Ground state of 29 particles with the Riesz repulsion 1/r⁶ in a 3D harmonic trap

29 identical classical particles move in 3 dimensions, each with the energy U = ρ²/2 at distance ρ from the centre. Each of the 406 pairs adds v = 1/r⁶, with r the straight-line distance. Enclose the lowest energy E₀ over all configurations.

Bounds are rounded outwards (lower ones down, upper ones up). Gaps come from the printed bounds.

The tangent in r² at r = 1.91 gives v ≥ 0.082387 − 0.016938r² (rounded outwards). As Σ_pairs r² ≤ 29 Σρ², each particle is left with U − 0.491202ρ² ≥ 0, and E₀ ≥ 33.4.

The best of 600 numerical descents (point group D3h), with its particles grouped by ρ, and with distances and energies from the unrounded positions:
particles | ρ | nearest r | ΣU | Σv within
5 | 0.79 to 0.97 | 1.256 | 1.89 | 1.99
24 | 1.65 to 2.11 | 1.3 to 1.35 | 44.27 | 7.30
Pairs between rows add 6.10. The total, verified and rounded up, gives E₀ ≤ 61.55.

Let K(x, x′) = Σ_m K_m(ρ, ρ′) P_m(cos γ), with Legendre polynomials of the angle γ at the centre. If each K_m is a positive semidefinite form in a few functions of ρ, then Σ_ij K, with i = j included, is a sum of squares. Subtracting it and sharing the one-body terms among the pairs gives E₀ ≥ 406 min [v − 2K(x, x′) + W(x) + W(x′)] with W = [U − K(x, x)]/28. With functions adapted to the trial configuration above, a semidefinite program picks K at sampled positions, and the minimum is then bounded rigorously on small cells, and far out by the growth of U. Its dual, the relaxed optimum, is a pair distribution that no configuration need have. The table gives its (uncertified) particle count and mean ρ in zones cut midway between the rows above. Gaps are relative to 29a|v′(a)| = 31.4, with a = 1.33 the median nearest distance.
functions for m = 0, 1, … | relaxed optimum | lower bound | gap | seconds
3 1 1 1 | 21.88 at 1.07, 7.12 at 2 | 37.6 | 76% | 5.6
4 3 2 1 1 1 | 3.48 at 0.92, 25.52 at 1.64 | 50.2 | 36% | 5.0
5 3 3 2 2 1 1 1 | 5.37 at 0.87, 23.63 at 1.82 | 57.48 | 13% | 5.9
6 4 4 3 3 2 2 2 1 1 | 5.89 at 0.92, 23.11 at 1.91 | 60.30 | 4.0% | 9.9
7 5 5 4 4 3 3 2 2 2 1 1 1 | 5 at 0.87, 24 at 1.9 | 60.87 | 2.2% | 7.6

Of the best kernel's gap of 0.68 (with shares from unrounded values), 11% is the trial's Σ_ij K. Passing from sampled positions to whole cells loses 15%, and the rest is pairs above the minimum.

The number n of particles with ρ < 1.3125 is 5 in the trial and 5 in the best kernel's relaxed optimum. Once n is fixed, pairs with two, one or no particles there can have separate minima. For n = 5 a new kernel gives 10 × 0.14775 + 120 × 0.1501 + 276 × 0.15005 ≥ 60.90. One more kernel is made for n = 0 to 4 together and one for n = 6 to 29 together (27 s in all), and each n takes the best bound from any kernel, the earlier ones included:
n | E, at least
0 | 61.21
1 | 61.16
2 | 61.10
3 | 61.02
4 | 60.94
5 | 60.90
6 | 60.92
7 | 60.98
8 | 61.04
9 | 61.11
10 | 61.18
11 | 61.25
12 | 61.33
13 | 61.42
14 | 61.51
15 to 29 | 61.60
Bounds above 61.55 rule out all but n = 0 to 14 for a ground state. In all, 60.90 ≤ E₀ ≤ 61.55, a gap of 2.1% against the tangent's 90%.